Two atoms in a one-dimensional trap with a point barrier

Atoms A and B of masses 1 and 1 move on a continuous line, each in a harmonic trap with ħ = ω = 1, at whose centre sits a fixed point barrier C. Pairs repel by gδ(x − x′), with g(AB) = 3, g(AC) = 0.5 and g(BC) = 3. E is the third level of odd parity.

Bounds are rounded outwards (lower ones down, upper ones up). Gaps come from the printed numbers.

In mass-scaled coordinates this is a plane oscillator, where a pair of reduced mass μ makes a δ line of strength γ = g√μ: 3√(1/2) = 2.1213 for AB, 0.5√1 = 0.50000 for AC and 3√1 = 3.0000 for BC. Each ordering fills a wedge of angle φ, with cos²φ = (1/2) × 1/1² = 1/2 (45.00°) for BAC, cos²φ = (1/2) × 1/1² = 1/2 (45.00°) for ABC and φ = 90° for ACB. Free levels are 2, 2, 4, 4, 4, 4, 6, 6, …, and hard cores on all three pairs give 1 + 180°/45.00° in ABC, so 4 ≤ E ≤ 5.

Weinstein weakens each line by letting it act on only n Hermite modes. With G their free resolvent, each negative eigenvalue of 1/γ + G(ε) is a level lifted above ε. One mode for each line lifts this level by less than 0.01.

Rayleigh–Ritz with polynomials in each wedge's polar coordinates gives upper bounds. Gaps are relative to the shift from 4, about 0.324.
n | trial functions | lower | upper | gap | time
1 | hard cores | 4.00 | 5.00 | 309% | 70 ms
2 | 18 | 4.32 | 4.60 | 86% | 80 ms
4 | 60 | 4.32376 | 4.32417 | 0.13% | 0.10 s
8 | 126 | 4.323936 | 4.323975 | 0.012% | 0.16 s
16 | 270 | 4.3239658 | 4.3239728 | 0.0022% | 0.38 s
32 | 432 | 4.3239713 | 4.3239727 | 0.00043% | 1.2 s
So 4.3239713 ≤ E ≤ 4.3239727. Eight modes give 4.135 without AB (whose trial ⟨V⟩ is 0.052), 4.160 without AC (whose trial ⟨V⟩ is 0.090) and 4.065 without BC (whose trial ⟨V⟩ is 0.100).

The same methods enclose the other low levels of this symmetry.
level | free | bounds (lower at n = 8) | all cores hard
lowest | 2 | [2.388422, 2.388443] | 1 + 180°/90.00° ≈ 3.000 in ACB
second | 2 | [3.312345, 3.312408] | 1 + 180°/45.00° ≈ 5.000 in BAC
fourth | 4 | [4.386617, 4.386642] | 3 + 180°/90.00° ≈ 5.000 in ACB
fifth | 4 | [4.692281, 4.692282] | 1 + 360°/90.00° ≈ 5.000 in ACB
sixth | 4 | [5.21711, 5.21737] | 3 + 180°/45.00° ≈ 7.000 in BAC

Scaling all couplings:
g(AB), g(AC), g(BC) | lower at n = 16 | upper
0.3, 0.05, 0.3 | 4.0374498 | 4.0374499
1.5, 0.25, 1.5 | 4.1806769 | 4.1806779
6, 1, 6 | 4.504741 | 4.504767
30, 5, 30 | 4.851802 | 4.851840